Spin-polarized electrons in the n = 1 Landau level at ν = 1/9 with Thomas–Fermi repulsion: bounds in the thermodynamic limit

Spin-polarized electrons are restricted to the n = 1 Landau level of the infinite plane, at filling ν = 1/9. In units of the magnetic length ℓ and e²/ℓ, the potential's Fourier transform is 2πf(q)/q with f = q/(2 + q), the level's form factor is F(q) exp(−q²/4) with F = 1 − (1/2) q², and a uniform background cancels the q = 0 term. Bound e, the least energy per particle of a translation-invariant state.

Bounds are rounded outwards (lower ones down, upper ones up). Gaps come from the printed numbers.

A full level has the exchange energy −X, with X = ½∫ f F² exp(−q²/2) dq ≈ 0.1297852 (rounded up), and uniform Hartree–Fock has e₀ = −νX ≈ −0.014421. Fourier components b_G of the local filling add Σ b_G² U(G)/(2ν), where U is the direct minus the exchange potential. These periodic states (the crystals are triangular), averaged over translations, bound e from above. Each shows its first shells with |b_G| > 0.002, with U at the unrounded G, and r collects the other shells and the rounding.
Stripes of wave number 1.15, G ≈ 1.15, 2.30, 3.45: e₀ + (9/2)·[2·0.109²·(−0.038) + 2·0.102²·(−0.023) + 2·0.092²·(−0.019) + r] ≤ −0.022, with r ≈ −8×10⁻⁵.
Electron crystal, G ≈ 0.90, 1.56, 1.80: e₀ + (9/2)·[6·0.091²·(−0.016) + 6·0.061²·(−0.035) + 6·0.050²·(−0.027) + r] ≤ −0.024615, with r ≈ −0.000284.
Two-electron bubbles, G ≈ 0.63, 1.10, 1.27: e₀ + (9/2)·[6·0.090²·0.038 + 6·0.057²·(−0.036) + 6·0.044²·(−0.040) + r] ≤ −0.013, with r ≈ −0.0004.
Three-electron bubbles, G ≈ 0.52, 0.90, 1.04: e₀ + (9/2)·[6·0.090²·0.072 + 6·0.057²·(−0.016) + 6·0.043²·(−0.032) + r] ≤ −0.003, with r ≈ −0.0004.

The pair projector on relative angular momentum m has the Fourier transform 4π L_m(q²) exp(−q²/2), with Laguerre's L_m. A positive-definite interaction costs at least its Hartree energy less its self-energy, which for that projector is ν − (−1)^m per particle. Pairs with even m don't occur, so their energies can be changed freely, and the others can be lowered. So add any pair energies w_m with w_m ≤ 0 for odd m and P(q) = f F² + 2q Σ w_m L_m(q²) ≥ 0 for q ≥ 0. Then e ≥ −X − (8/9) Σ_even w_m + (10/9) Σ_odd w_m.
With w₀, …, w₄ = −0.07524, −0.01315, −0.06129, −0.00782, 0, Σ w_m L_m(x) = −0.1575 + 0.15919 x − 0.08475 x²/2! + 0.00782 x³/3!, at x = q². An exact root count shows P ≥ 0, with local minima of 1.5×10⁻⁵ at q ≈ 1.20 and 0.00058 at q ≈ 2.67. So e ≥ −0.1297852 + (−8/9)·(−0.13653) + (10/9)·(−0.02097) ≥ −0.031726.
With w₀, …, w₈ = −0.0874, −0.01996, −0.06779, −0.01224, −0.00428, −0.00178, −0.00068, −0.00024, 0.00001, Σ w_m L_m(x) = −0.19436 + 0.22396 x − 0.16295 x²/2! + 0.0686 x³/3! − 0.03108 x⁴/4! + 0.01034 x⁵/5! − 0.00208 x⁶/6! + 0.00016 x⁷/7! + 0.00001 x⁸/8!, at x = q². An exact root count shows P ≥ 0, with local minima of 1.9×10⁻⁵ at q ≈ 0.99, 0.00010 at q ≈ 1.97, 0.0024 at q ≈ 3.06 and 0.18 at q ≈ 4.35. So e ≥ −0.1297852 + (−8/9)·(−0.16014) + (10/9)·(−0.03422) ≥ −0.025461.

The table gives nearly the best such bound, with w_m to six places, as more m are used, so its rows are separate certificates that can beat the more coarsely rounded working above. It also describes the dual optimum (uncertified): the rings where P = 0, which carry all its structure factor, and its pairs per particle in each channel, which would be 2/9 without correlations.
m ≤ | e ≥ | gap | first rings, q | pairs, m = 1, 3, … | time
0 | −0.129786 | 1032% | – | – | 60 ms
2 | −0.129786 | 1032% | – | – | 0.2 s
4 | −0.031708 | 70% | 1.20, 2.67 | 0, 0 | 0.3 s
6 | −0.026572 | 19% | 1.06, 2.22, 3.60 | 0, 0, 0 | 0.3 s
8 | −0.025403 | 7.7% | 0.98, 1.97, 3.08 | 0, 0, 0, 0 | 0.3 s
12 | −0.024906 | 2.9% | 0.92, 1.73, 2.58 | 0, 0, 0, 0 | 0.3 s
20 | −0.024876 | 2.6% | 0.90, 1.66, 2.43 | 0, 0, 0, 0 | 0.7 s
32 | −0.024876 | 2.6% | 0.90, 1.64, 2.22 | 0, 0, 0, 0 | 1 s
So −0.024876 ≤ e ≤ −0.024615, with the lower bound from the row m ≤ 20, whose own certificate isn't printed. Gaps are shares of e₀ − (−0.024615) = 0.010194, and include the trial state's error.

Other fillings, with m ≤ 20:
ν | e ≥ | e ≤ | best state tried
1/6 | −0.035902 | −0.034837 | electron crystal
1/4 | −0.050444 | −0.046183 | electron crystal
1/3 | −0.061998 | −0.054460 | electron crystal
2/5 | −0.069709 | −0.062562 | two-electron bubbles
1/2 | −0.080879 | −0.073517 | two-electron bubbles